Free energy of the spin-½ XY antiferromagnet in a field on the sodalite net with two types of bond at T = 5

The infinite sodalite net has sites A to F in each cell (x,y,z). With a bare letter meaning cell 0, the bonds of type 1 are the translates of A–C, A–D(1,0,0), B–C(0,1,0), B–D, C–E, C–F(1,0,0), D–E(0,1,0) and D–F; those of type 2 are the translates of A–B, A–E(0,0,−1), B–F(0,0,−1) and E–F. Each site has Pauli matrices X, Y, Z, and H is the sum of XᵢXⱼ + YᵢYⱼ over bonds of type 1, 2 XᵢXⱼ + 2 YᵢYⱼ over bonds of type 2 and −2 Zᵢ over sites. Bound f = −T ln tr e^(−H/T) per site.

Bounds are rounded outwards (lower ones down, upper ones up). Gaps and their scale Δ come from the printed numbers, and Δ is rounded up.

Cover the lattice with copies of a tile of N sites. The product of their Gibbs states gives Nf ≤ −T ln tr e^(−H_tile/T) + ⟨cut bonds⟩ (Gibbs–Bogoliubov). For a lower bound, put bonds related by H's symmetries in one class, and divide each coupling in the tile by the share of its class that the tiles keep. H is then the mean of that tiling's symmetric images, and as f is concave in H, Nf is at least the scaled tile's free energy.

The tile 1 = E(0,0,−1), 2 = F(0,0,−1), 3 = A, 4 = B, 5 = C, 6 = D has the trace e^(3.25) + e^(3.23) + e^(2.55) + e^(2.45) + e^(12/5) + … ≈ 189.41, and the cut bonds average zero, so f ≤ −4.3699. Scaling 3–5, 4–6 by 4 makes the trace e^(4.65) + e^(4.44) + e^(3.92) + e^(3.42) + e^(3.12) + … ≈ 468.5, so f ≥ −5.1247.

These are the bounds from the tiles found to keep the most squared coupling, with times that leave out that search.
N | bonds kept | f ≥ | f ≤ | time
6 | 6 of 12 | −5.1247 | −4.3699 | 0.03 s
12 | 14 of 24 | −4.8676 | −4.3964 | 3 s

Now order the sites by z, then y, then x, then letter. Give each a shield, a few earlier sites, and let h be its bonds to earlier sites plus its field. By strong subadditivity, f is at least the mean over sites of ⟨h⟩ − T[S(site and shield) − S(shield)]. Each term alone is at least −T ln λmax(R), where R is e^(−h/T) traced over the site.
A has the earlier neighbour E(0,0,−1), and R has eigenvalues 2.464, 2.553. Its shield then grows by F(0,0,−1), B(0,−1,0), F(1,0,−1).
B has the earlier neighbours A, F(0,0,−1), and R has eigenvalues 2.162, 2.799, 2.984, 3.621. Its shield then grows by A(−1,0,0), E(0,1,−1).
C has the earlier neighbours A, B(0,−1,0), and R has eigenvalues 2.162, 2.309, 2.353, 2.500. Its shield then grows by D(0,−1,0), D(1,−1,0).
D has the earlier neighbours B, A(−1,0,0), and R has eigenvalues 2.162, 2.309, 2.353, 2.500. Its shield then grows by C(−1,0,0), C.
E has the earlier neighbours C, D(0,−1,0), and R has eigenvalues 2.162, 2.309, 2.353, 2.500. Its shield then grows by D, C(−1,0,0).
F has the earlier neighbours E, D, C(−1,0,0), and R has eigenvalues 2.265, 2.275, 2.464, 2.553, 2.627, 2.764, 3.289, 3.326. Its shield then grows by E(−1,0,0).
So −(5/6) ln(2.553 × 3.621 × 2.500 × 2.500 × 2.500 × 3.326) gives f ≥ −5.15. The Markov entropy decomposition instead minimizes that mean over density matrices that agree wherever their images under H's symmetries overlap, with shields grown to k sites. Its gap to the best tiling's f ≤ −4.3964 is given relative to Δ = 1.12, the most that the best lower bound lets f lie below −T ln 2.
k | unknown averages | f ≥ | gap/Δ | time
1 | 38 | −4.7833 | 35% | 0.5 s
2 | 38 | −4.7239 | 29% | 0.4 s
3 | 134 | −4.6067 | 19% | 0.5 s
4 | 466 | −4.5828 | 17% | 2 s

These are some uncertified averages in the density matrices that attain those bounds.
average | k = 1 | k = 2 | k = 4
⟨XX⟩ on A, C | −0.286 | −0.283 | −0.198
⟨XX⟩ on A, B | −0.393 | −0.366 | −0.366
⟨Z⟩ on A | 0.257 | 0.264 | 0.273
⟨Z⟩ on C | 0.311 | 0.311 | 0.330
⟨XX⟩ on A, F(0,0,−1) | 0.533 | 0.224 | 0.229
⟨XX⟩ on A, B(0,−1,0) | 0.541 | 0.539 | 0.107
⟨XX⟩ on C, D(0,−1,0) | 0.517 | 0.517 | 0.111
⟨XX⟩ on E, D | 0.447 | 0.463 | 0.158

With translations as the only lattice symmetry, k = 3 gives −4.6309. For comparison, the high-temperature series −T ln 2 − 6T⁻¹ + (64/3)T⁻³ is no bound. It is set beside the bounds on f here.
T | k = 3 ≥ | tiles ≤ | series
20 | −14.163 | −14.119 | −14.160
10 | −7.527 | −7.433 | −7.510
5 | −4.607 | −4.396 | −4.495
5/2 | −3.678 | −3.244 | −2.768
5/4 | −3.576 | −2.910 | 5.256